Relaxation rate of a birth–death process with self-repressed production

A count n = 0, 1, 2, … rises by one at rate b(n) = 20/(n + 2) (self-repressed production) and falls by one at rate d(n) = n + 0.5n/(n + 4) (decay + Michaelis–Menten removal). Bound the generator's gap Δ, with no cut-off on n.

Bounds are rounded outwards (lower ones down, upper ones up), and the constant B in Hardy's inequality is rounded up. Percentages come from the printed bounds.

For any observable f, the differences f(n+1) − f(n) decay under a tridiagonal matrix whose row n is −d(n), a(n) = b(n) + d(n+1), −b(n+1). Constants drop out, so its lowest level is Δ. A positive trial vector with successive ratios v(n) gives Chen's Barta-type bound Δ ≥ inf κ(n), κ = a(n) − d(n)/v(n−1) − b(n+1)v(n).
With v = 1, κ = (n⁴ + 14n³ + 93n² + 344n + 532)/[(n + 5)(n + 3)(n + 4)(n + 2)], and runs 133/30, 41/15, 43/21, 143/84, 1.50, 1.38, …. Its infimum is the limit n → ∞, so Δ ≥ 1.
With v = 8/7, κ = (14n⁵ + 315n⁴ + 2312n³ + 9269n² + 28258n + 46784)/[112(n + 5)(n + 3)(n + 4)(n + 2)], and runs 3.481, 2.157, 1.747, 1.628, 1.627, 1.682, 1.766, …. Its least value is at n = 4, so Δ ≥ 1.62.

From π(n+1)/π(n) = b(n)/d(n+1), the equilibrium π runs 0.0060, 0.055, 0.169, 0.263, 0.247, 0.156, 0.071, 0.024, 0.0065, …, with median 4. Hardy's inequality gives Δ ≥ 1/(4B), where B is the largest product of a tail's probability and the resistance Σ1/(πb) between it and the median. From the unrounded π, the largest on each side are 0.2300 × 2.134 for n ≤ 2 and 0.1032 × 3.451 for n ≥ 6. So Δ ≥ 1/(4 × 0.491) ≥ 0.509.

To force κ ≥ x, take p(n) = b(n+1)v(n) from the pivots p(n) = a(n) − x − b(n)d(n)/p(n−1):
n | b | d | a | p at x = 1.7, rounded down | at 1.72, up
0 | 10 | 0 | 11.1 | 9.4 | 9.38
1 | 20/3 | 1.1 | 53/6 | 6.35 | 6.34
2 | 5 | 13/6 | 115/14 | 4.8 | 4.79
3 | 4 | 45/14 | 8.25 | 3.87 | 3.85
4 | 10/3 | 4.25 | 155/18 | 3.25 | 3.22
5 | 20/7 | 95/18 | 641/70 | 2.81 | 2.76
6 | 2.5 | 6.3 | 108/11 | 2.51 | 2.4
7 | 20/9 | 161/22 | 95/9 | 2.37 | 2.06
8 | 2 | 25/3 | 295/26 | 2.61 | 1.54
9 | 20/11 | 243/26 | 1875/154 | – | −0.579
As p(8) ≥ (4/3)b(9), continue with v = 4/3. Then κ(9 + j) − 1.7 ≥ (30j⁵ + 1701j⁴ + 37240j³ + 390455j² + 1938350j + 3584824)/[120(j + 11)(j + 12)(j + 14)(j + 13)] ≥ 0, so Δ ≥ 1.7. The pivot −0.579 shows that a finite block has a level at or below 1.72, so Δ ≤ 1.72.

The same two tests, with x optimized:
pivots kept | tail v | Δ ≥ | Δ ≤ | width over the best upper bound | seconds
2 | 8/7 | 1.627 | 7.04 | 316% | 0.3
4 | 7/6 | 1.634 | 3.29 | 97% | 0.3
6 | 9/8 | 1.7030 | 2.07 | 21% | 0.3
7 | 10/9 | 1.7073 | 1.86 | 8.9% | 0.2
9 | 11/10 | 1.71000 | 1.724 | 0.82% | 0.3
11 | 11/10 | 1.71038 | 1.71092 | 0.032% | 0.3
13 | 11/10 | 1.71040 | 1.71042 | 0.0012% | 0.3

So 1.71040 ≤ Δ ≤ 1.71042, a width of 0.0012% of the upper bound. Hardy reaches 30% of that bound, and v = 8/7 reaches 95%. The test function n has ⟨b⟩/Var n ≈ 3.84/2.19, about 1.03 times that bound (uncertified).